Intermediate Hamiltonians for a Woods–Saxon well

In the continuum in three dimensions, H = −21∇² + V(r), in MeV and fm, with V(r) = −50/(1 + e^((r − 7)/0.5)). Bound the lowest level E with ℓ = 0 and with ℓ = 1, by splitting off a solvable Coulomb Hamiltonian H₀ and projecting the rest on N functions. Errors, in brackets, are relative to the binding energy.

Bounds are rounded outwards (lower ones down, upper ones up), and the Sturmians' κ and Z in the safe direction. Errors come from the printed numbers.

Write H = H₀ + W with W > 0. By Cauchy–Schwarz, W ≥ Σ|i⟩(B⁻¹)ᵢⱼ⟨j| for any N functions, where Bᵢⱼ = ⟨i|1/W|j⟩. Bazley takes H₀'s lowest eigenstates, so the levels are bounded below by those of an N×N matrix, but capped at the first level of H₀ that is left out. Ritz's upper bound uses ⟨i|W|j⟩ in place of B⁻¹. Integrals and eigenvalues are enclosed in interval arithmetic, and errors are measured from the middle of a validated node count's interval. The tables give that matrix's lowest eigenvalue, the cap, and the resulting bounds.

For ℓ = 0, −45.6631 < E < −45.6630, and the next level is between −33.85 and −33.84. The base potential −280/r leaves W = 280/r − 50/(1 + e^(2r − 14)). H₀'s levels begin −2800/3, −700/3 and −2800/27, and its first two reduced radial functions are r e^(−20r/3) and (1 − 10r/3)r e^(−10r/3). In the first, ⟨1/W⟩ ≈ 0.000849759, whose inverse 1176.80 replaces ⟨W⟩ ≈ 1816.67. For N = 2, with normalized functions, B ≈ [[0.000849759, −0.000348761], [−0.000348761, 0.00398426]] and B⁻¹ ≈ [[1220.66, 106.850], [106.850, 260.341]].
N | matrix's lowest | cap | lower | Ritz | lower, next level
1 | 243.5 | −700/3 | −234 (412%) | 884 (2040%) | −234 (591%)
2 | −11.23 | −2800/27 | −103.8 (127%) | 8.5 (119%) | −103.8 (207%)
3 | −40.94 | −175/3 | −58.4 (28%) | −35.6 (22%) | −58.4 (73%)
4 | −47.43 | −112/3 | −47.5 (4.0%) | −44.6 (2.3%) | −37.4 (11%)
6 | −45.960 | −400/21 | −45.96 (0.65%) | −45.52 (0.31%) | −35.0 (3.4%)
The cap sets the lower bound on E at N = 1, 2 and 3.

The deeper base −420/r, tuned for N = 6, has the levels −2100, −525 and −700/3. In its lowest state, ⟨1/W⟩ ≈ 0.000365909, whose inverse 2732.92 replaces ⟨W⟩ ≈ 4150.0001. For N = 2, with normalized functions, B ≈ [[0.0003659088, −0.0001420072], [−0.0001420072, 0.001560063]] and B⁻¹ ≈ [[2833.00, 257.879], [257.879, 664.474]].
N | matrix's lowest | cap | lower | Ritz | lower, next level
1 | 632.9 | −525 | −525 (1050%) | 2051 (4590%) | −525 (1450%)
2 | 43.08 | −700/3 | −234 (412%) | 82 (280%) | −234 (591%)
3 | −25.07 | −525/4 | −131.3 (188%) | −17.7 (61%) | −131.3 (288%)
4 | −40.80 | −84 | −84.0 (84%) | −38.4 (16%) | −84.0 (148%)
6 | −45.7183 | −300/7 | −45.719 (0.12%) | −45.46 (0.44%) | −42.9 (27%)
The cap sets the lower bound on E at N = 1, 2, 3 and 4.

Bound Coulomb states are not complete, but the Sturmians Sₙ, which are r e^(−κr) times Laguerre polynomials orthonormal in the weight 1/r, are. With a base −Z/r, they make H₀ + 21κ² diagonal, with entries 42κ(n + 1) − Z for n = 0, 1, …. Projecting W on Sₙ/r then proves E ≥ −21κ² if that diagonal plus B⁻¹ is positive, and no omitted entry is negative. Any Z ≥ 266 keeps W positive, and Z is taken about as large as the omitted entries allow. The Ritz column uses its own κ, at which −21κ² is its result. For N = 1, κ = 3.34 and Z = 280 give the entries −139.72 and 0.56, and B⁻¹ ≈ 264.579 lifts the first to 120. For N = 2, κ = 2.23 and Z = 280 give the entries −186.34, −92.68 and 0.98. Then B ≈ [[0.003898747, −0.0002670445], [−0.0002670445, 0.004338633]], and the sum [[71.2386, 15.8541], [15.8541, 138.783]] has determinant 9600.
N | κ | Z | lower | Sturmian Ritz | time
1 | 3.34 | 280 | −235 (415%) | −24.9 (45%) | 0.2 s
2 | 2.23 | 280 | −104.5 (129%) | −37.1 (19%) | 0.6 s
3 | 1.67 | 280 | −58.6 (28%) | −42.5 (6.9%) | 1.1 s
4 | 1.4783 | 310 | −45.90 (0.52%) | −44.82 (1.8%) | 1.4 s
6 | 1.47502 | 433 | −45.690 (0.059%) | −45.49 (0.38%) | 1.9 s
From below, six Sturmians beat the best result with six bound states.

For ℓ = 1, −41.3116 < E < −41.3115, and the next level is between −26.44 and −26.43. With the base −280/r, H₀'s levels begin −700/3, −2800/27 and −175/3, and its first two reduced radial functions are r²e^(−10r/3) and (1 − 10r/9)r²e^(−20r/9). In the first, ⟨1/W⟩ ≈ 0.00321284, whose inverse 311.251 replaces ⟨W⟩ ≈ 416.667. For N = 2, with normalized functions, B ≈ [[0.003212842, −0.001504989], [−0.001504989, 0.01143502]] and B⁻¹ ≈ [[331.701, 43.6559], [43.6559, 93.1963]].
N | matrix's lowest | cap | lower | Ritz | lower, next level
1 | 77.9 | −2800/27 | −103.8 (151%) | 184 (545%) | −103.8 (293%)
2 | −25.85 | −175/3 | −58.4 (41%) | −13.2 (68%) | −58.4 (121%)
3 | −44.02 | −112/3 | −44.1 (6.7%) | −37.7 (8.7%) | −37.4 (41%)
4 | −42.402 | −700/27 | −42.5 (2.9%) | −40.46 (2.1%) | −29.2 (10%)
6 | −41.6304 | −175/12 | −41.64 (0.80%) | −41.222 (0.22%) | −29.1 (10%)
The cap sets the lower bound on E at N = 1 and 2.

The deeper base −470/r, tuned for N = 6, has the levels −55225/84, −55225/189 and −55225/336. In its lowest state, ⟨1/W⟩ ≈ 0.00100879, whose inverse 991.287 replaces ⟨W⟩ ≈ 1264.88. For N = 2, with normalized functions, B ≈ [[0.00100879, −0.000388775], [−0.000388775, 0.00276025]] and B⁻¹ ≈ [[1048.18, 147.634], [147.634, 383.080]].
N | matrix's lowest | cap | lower | Ritz | lower, next level
1 | 333.8 | −55225/189 | −293 (609%) | 608 (1570%) | −293 (1010%)
2 | 30.40 | −55225/336 | −165 (299%) | 53.7 (230%) | −165 (524%)
3 | −22.51 | −2209/21 | −105.2 (155%) | −16.2 (61%) | −105.2 (298%)
4 | −37.92 | −55225/756 | −73.1 (77%) | −35.4 (14%) | −73.1 (177%)
6 | −41.3587 | −41.0900 | −41.359 (0.11%) | −41.09 (0.54%) | −41.1 (55%)
The cap sets the lower bound on E at N = 1, 2, 3 and 4.

With Sturmians, the entries are 42κ(n + 2) − Z. For N = 1, κ = 2.23 and Z = 280 give the entries −92.68 and 0.98, and B⁻¹ ≈ 232.713 lifts the first to 140. For N = 2, κ = 1.67 and Z = 280 give the entries −139.72, −69.58 and 0.56. Then B ≈ [[0.004652335, −0.0008062426], [−0.0008062426, 0.005940180]], and the sum [[80.4034, 29.8767], [29.8767, 102.820]] has determinant 7400.
N | κ | Z | lower | Sturmian Ritz | time
1 | 2.23 | 280 | −104.5 (153%) | −24.4 (41%) | 0.2 s
2 | 1.67 | 280 | −58.6 (42%) | −34.9 (16%) | 0.8 s
3 | 1.414 | 296 | −41.99 (1.6%) | −39.5 (4.4%) | 1.1 s
4 | 1.4065 | 354 | −41.55 (0.58%) | −40.88 (1.0%) | 1.4 s
6 | 1.40317 | 471 | −41.347 (0.086%) | −41.212 (0.24%) | 2.0 s
From below, six Sturmians beat the best result with six bound states.